Ground-state bootstrap of a Kerr oscillator with two-photon driving

A bosonic mode a has, with no cut-off on the number of quanta,
  H = a†²a² + a†a − 0.5(a†² + a²) − 0.25(a†²a + a†a²).
Bound its lowest eigenvalue E₀ on both sides.

Bounds, including derived ones, are rounded outwards (lower ones down, upper ones up). Widths and growth factors come from the printed numbers, and keep two significant digits.

Means are taken in a ground state, averaged over complex conjugation, so they are real. The equation of motion is
  [a, H] = 2a†a² − 0.5a†a − 0.25a² − a† + a
For y(m, n) = ⟨a†ᵐaⁿ⟩, stationarity is the recursion
  2(m − n) y(m + 1, n + 1) − 0.25(m − 2n) y(m + 1, n) − 0.25(2m − n) y(m, n + 1) + n y(m + 1, n − 1) + (m − n)(m + n) y(m, n) − m y(m − 1, n + 1) + 0.25n(n − 1) y(m, n − 1) − 0.25m(m − 1) y(m − 1, n) + 0.5n(n − 1) y(m, n − 2) − 0.5m(m − 1) y(m − 2, n) = 0
Some of its first cases, as ⟨[O, H]⟩ = 0, are
  O = a: 2⟨a†a²⟩ − 0.25⟨a²⟩ − 0.5⟨a†a⟩ = 0
  O = a²: 4⟨a†a³⟩ − 0.5⟨a³⟩ − ⟨a†a²⟩ + 4⟨a²⟩ − 2⟨a†a⟩ − 0.5⟨a⟩ − 1 = 0
  O = a†a²: 2⟨a†²a³⟩ − 0.75⟨a†²a²⟩ + ⟨a³⟩ + ⟨a†a²⟩ − 0.5⟨a†a⟩ − ⟨a⟩ = 0
  O = a³: 6⟨a†a⁴⟩ − 0.75⟨a⁴⟩ − 1.5⟨a†a³⟩ + 9⟨a³⟩ − 3⟨a†a²⟩ − 1.5⟨a²⟩ − 3⟨a⟩ = 0
No operator lowers the ground energy, so ⟨O†[H, O]⟩ ≥ 0:
  O = a: −2⟨a†²a²⟩ + 0.75⟨a†a²⟩ + ⟨a²⟩ − ⟨a†a⟩ ≥ 0
  O = a†: 2⟨a†²a²⟩ − 0.75⟨a†a²⟩ − ⟨a²⟩ + 5⟨a†a⟩ − ⟨a⟩ + 1 ≥ 0
  O = a†a: 0.25⟨a†a²⟩ + 2⟨a²⟩ ≥ 0
  O = a²: −4⟨a†³a³⟩ + 1.5⟨a†²a³⟩ + 2⟨a†a³⟩ − 4⟨a†²a²⟩ + 0.5⟨a†a²⟩ + ⟨a²⟩ ≥ 0
  O = a†²: 4⟨a†³a³⟩ − 1.5⟨a†²a³⟩ − 2⟨a†a³⟩ + 28⟨a†²a²⟩ − 7.5⟨a†a²⟩ − 5⟨a²⟩ + 40⟨a†a⟩ − 6⟨a⟩ + 8 ≥ 0

For a short certificate, H equals −0.145 + v†Gv, where the positive pivots of G's Gaussian elimination show that it is a sum of squares:
  v = (a², a, a†, 1), G = [1, −0.25, 0, −0.27; −0.25, 0.939, −0.23, −0.024; 0, −0.23, 0.061, 0.024; −0.27, −0.024, 0.024, 0.084], pivots ≈ 1.0, 0.88, 6.5×10⁻⁴, 0.0015
So E₀ ≥ −0.145.

By themselves, squares O†O with O above degree 2 add nothing, since their leading terms can't cancel. They count in the rows that impose both ⟨O†O⟩ ≥ 0 and ⟨O†[H, O]⟩ ≥ 0. The table has the least and greatest ⟨H⟩ that the constraints allow, for all O up to a degree, from exactly checked semidefinite duals. The width between them is relative to 0.134, the best upper bound's gain over the best coherent state, whose energy is about −0.0066.

constraints | free moments | lower | upper | width | seconds
squares only | 8 | −0.1428 | none | — | 0.01
both, degree 2 | 7 | −0.1428 | −0.123 | 0.15 | 0.03
both, degree 3 | 10 | −0.14038123 | −0.1403758 | 4.1×10⁻⁵ | 0.05
both, degree 4 | 13 | −0.140381125 | −0.140381124 | 7.5×10⁻⁹ | 0.09

A trial state with 70 oscillator states gives E₀ ≤ −0.140381124. With constraints left out at degree 3, each bound's distance from the opposite end of the best interval, [−0.140381125, −0.140381124], grows by the factor in brackets:

restriction | lower | upper
O above degree 2 only annihilates | −0.1424 (×19000) | −0.123 (×3300)
O above degree 2 has at most one creation operator | −0.14038136 (×2.2) | −0.123 (×3300)
⟨O†[H, O]⟩ ≥ 0 only to degree 2, stationarity kept | −0.14038123 (×1.0) | −0.123 (×3300)
⟨O†O⟩ only to degree 2 | −0.1424 (×19000) | −0.14021 (×32)

With ⟨H⟩ at most the trial state's energy, the constraints bound other means, beside uncertified values.

mean of | certified at degree 3 | an optimum with squares only
a†a | [0.09197, 0.09198] | 0.094
a†²a² | [0.09204, 0.09205] | 0.097
a† + a | [0.27984, 0.27985] | 0.28
a†² + a² | [0.58900, 0.58901] | 0.61

The best coherent state, rounded to a = 0.4, gives E₀ ≤ −0.006. On the Fock states |0⟩, |1⟩, |2⟩, |3⟩, |4⟩,
  H = [0, 0, −0.5√2, 0, 0; 0, 1, −0.25√2, −0.5√6, 0; −0.5√2, −0.25√2, 4, −0.5√3, −√3; 0, −0.5√6, −0.5√3, 9, −1.5; 0, 0, −√3, −1.5, 16],
and the vector (1, 0.1, 0.2, 0.04, 0.02) gives E₀ ≤ −0.1388. The ratio ⟨a†²a²⟩/⟨a†a⟩² is in [10.8790, 10.8826], so the quanta are bunched. The variance of i(a† − a) is in [0.5949, 0.5950], below the vacuum's 1.